Is there a complete gap above band 2 of a hexagonal lattice with plane group p6?

An atom in the infinite continuum has H = −∇² + V with

V = −3 [cos(2x − y) + cos(x − 2y) + cos(x + y)] + 4 [cos(4x − y) + cos(3x − 4y) + cos(x + 3y)].

The coordinates are the phases bᵢ·r of the cell's reciprocal basis, so ∇² = ∂x² + ∂x∂y + ∂y², with energies in units of ħ²b₁²/2m. Reciprocal vectors G = (h, j) have integer entries, and |G|² = h² + hj + j². Bound Δ = min E₃(k) − max E₂(k), over the whole Brillouin zone of the primitive cell.

Bounds are rounded outwards (lower ones down, upper ones up), and squared distances are rounded up. Percentages and bounds on Δ come from the printed numbers, unless marked “before rounding” or “by slope”.

Term by term V ≥ −(3×3 + 4×3) = −21, and subdividing the cell proves V ≥ v = −15.1. Treated as separate oscillators (uncertified), the wells give Δ ≈ 4.6.

well at (in units of π) | per primitive cell | V | curvatures κ | quanta √(2κ) | lowest level
(2/3, 4/3) | 2 | −15.0 | 52.5, 52.5 | 10.2, 10.2 | −4.8
(0.30, 0.09) | 6 | −8.9 | 23.5, 55.0 | 6.86, 10.5 | −0.2
(0.75, 0.24) | 6 | −2.7 | 17.7, 48.3 | 5.95, 9.83 | 5.2
(0.07, 0.89) | 6 | −2.7 | 20.9, 45.8 | 6.47, 9.57 | 5.3

Symmetry and time reversal leave 1/6 of the zone, a triangle with corners Γ = (0, 0), K′ = (2/3, −1/3) and K = (1/3, 1/3), where |k|² ≤ 1/3. Plane waves up to a cutoff give upper bounds. On the rest H(k) ≥ d(G) = (|G| − |k|max)² − 15.1. If every d exceeds −3.7, subtracting Σ V|G⟩⟨G|V/(d + 3.7) over them (Schur) gives a lower matrix, whose levels below −3.7 are lower bounds at every k. Where a coarse search puts the edges, the two matrices give:

G² up to | waves | least d | E₂ at K′ | E₃ at (1/5, 1/5)
3 | 13 | (√4 − 0.577)² − 15.1 ≈ −13.1 | ≤ −1.81, no lower bound | ≤ −1.93, no lower bound
4 | 19 | (√7 − 0.577)² − 15.1 ≈ −10.8 | ≤ −3.17, no lower bound | ≤ −2.92, no lower bound
13 | 55 | (√16 − 0.577)² − 15.1 ≈ −3.4 | [−37.72, −5.69] | [−35.49, −3.32]
27 | 97 | (√28 − 0.577)² − 15.1 ≈ 7.1 | [−6.68, −6.32] | [−3.83, −3.70]
49 | 187 | (√52 − 0.577)² − 15.1 ≈ 28.9 | [−6.486, −6.474] | [−3.7568, −3.7509]
81 | 301 | (√84 − 0.577)² − 15.1 ≈ 58.7 | [−6.48267, −6.48239] | [−3.75461, −3.75455]

With 301 waves, the symmetry points and corners show that Δ ≤ −3.75 + 6.49 = 2.74:

k | levels for V = 0 | lower bands, roughly | E₂ | E₃
Γ | 0, 1 (×6) | −6.5 | [−6.49, −6.48] | [−3.76, −3.75]
M = (1/2, 0) | 1/4 (×2), 3/4 (×2) | −6.5 | [−6.49, −6.48] | [−3.76, −3.75]
K′ | 1/3 (×3) | −6.5 | [−6.49, −6.48] | [−3.76, −3.75]

In between, use that H(k) − |k|² is affine in k. Cut the domain into six cells and freeze the two lowest states of each centre. Their top Ritz value is at least E₂ and convex in k, so the corners prove E₂ ≤ −6.45:

corners | top Ritz value there
Γ, (1/3, −1/6), (1/6, 1/6) | −6.45, −6.45, −6.45
(1/6, 1/6), (1/3, −1/6), (1/3, 1/12) | −6.46, −6.45, −6.47
(1/6, 1/6), (1/3, 1/12), K | −6.46, −6.47, −6.45
(1/3, −1/6), (1/2, 0), (1/3, 1/12) | −6.45, −6.46, −6.47
(1/3, −1/6), K′, (1/2, 0) | −6.45, −6.45, −6.45
(1/3, 1/12), (1/2, 0), K | −6.47, −6.46, −6.45

For E₃, cut the domain afresh, and in each cell add to the lower matrix a large multiple of the projector on the centre's two lowest states. That has rank two, so the least eigenvalue μ is still at most E₃. For any point c, μ − |k − c|² is concave in k, so its least value at the corners bounds the whole cell. With rounded entries this gives E₃ ≥ −3.79:

corners | μ there | c | squared distance to c | least difference
Γ, (1/3, −1/6), (1/6, 1/6) | −3.76, −3.76, −3.76 | (0.17, 0) | 0.03, 0.03, 0.03 | −3.79
(1/6, 1/6), (1/3, −1/6), (1/3, 1/12) | −3.76, −3.76, −3.76 | (0.25, 0) | 0.03, 0.03, 0.03 | −3.79
(1/6, 1/6), (1/3, 1/12), K | −3.76, −3.76, −3.76 | (0.25, 0.25) | 0.03, 0.03, 0.03 | −3.79
(1/3, −1/6), (1/2, 0), (1/3, 1/12) | −3.76, −3.76, −3.76 | (0.42, −0.08) | 0.03, 0.02, 0.03 | −3.79
(1/3, −1/6), K′, (1/2, 0) | −3.76, −3.76, −3.76 | (0.5, −0.17) | 0.03, 0.03, 0.03 | −3.79
(1/3, 1/12), (1/2, 0), K | −3.76, −3.76, −3.76 | (0.42, 0.17) | 0.03, 0.03, 0.03 | −3.79

Conversely, E₂ ≥ −6.4816 at Γ and E₃ ≤ −3.7546 at K′, so Δ ≤ 2.7270. The slack is the distance to that, as a share of its size. Now bisect the worst cell repeatedly, each half keeping its parent's bound if that is better. Here the corner values and distances aren't rounded. For comparison, the last column uses only that √(E + 15.1) has slope at most 1 in k, with at least as many cells.

cells | max E₂ ≤ | min E₃ ≥ | Δ ≥ | slack | time | Δ ≥, by slope
1 + 1 | −6.36 | −3.87 | 2.49 | 8.7% | 73 ms | −1.48
6 + 6 | −6.451 | −3.783 | 2.668 | 2.2% | 0.5 s | 0.53
24 + 24 | −6.473 | −3.762 | 2.711 | 0.59% | 2.3 s | 1.63
100 + 100 | −6.4795 | −3.7565 | 2.7230 | 0.15% | 11 s | 2.18
400 + 400 | −6.4810 | −3.7552 | 2.7258 | 0.044% | 39 s | 2.45

So 2.7258 ≤ Δ ≤ 2.7270, and the gap is complete. Before rounding, the cutoff's uncertainty in the two levels behind the upper bound makes up 25% of this interval. The cells that could still hold the edges are too spread out to locate them. The oscillator estimate is about 1.7 times the gap.

The same proof at other depths gives:

V scaled by | max E₂ | min E₃ | Δ
0.25 | [−0.16, −0.15] | [−0.15, −0.14] | [0.00, 0.02]
0.5 | [−1.94, −1.93] | [−1.19, −1.17] | [0.74, 0.77]
0.75 | [−4.10, −4.08] | [−2.43, −2.41] | [1.65, 1.69]
1 | [−6.4816, −6.4810] | [−3.7552, −3.7546] | [2.7258, 2.7270]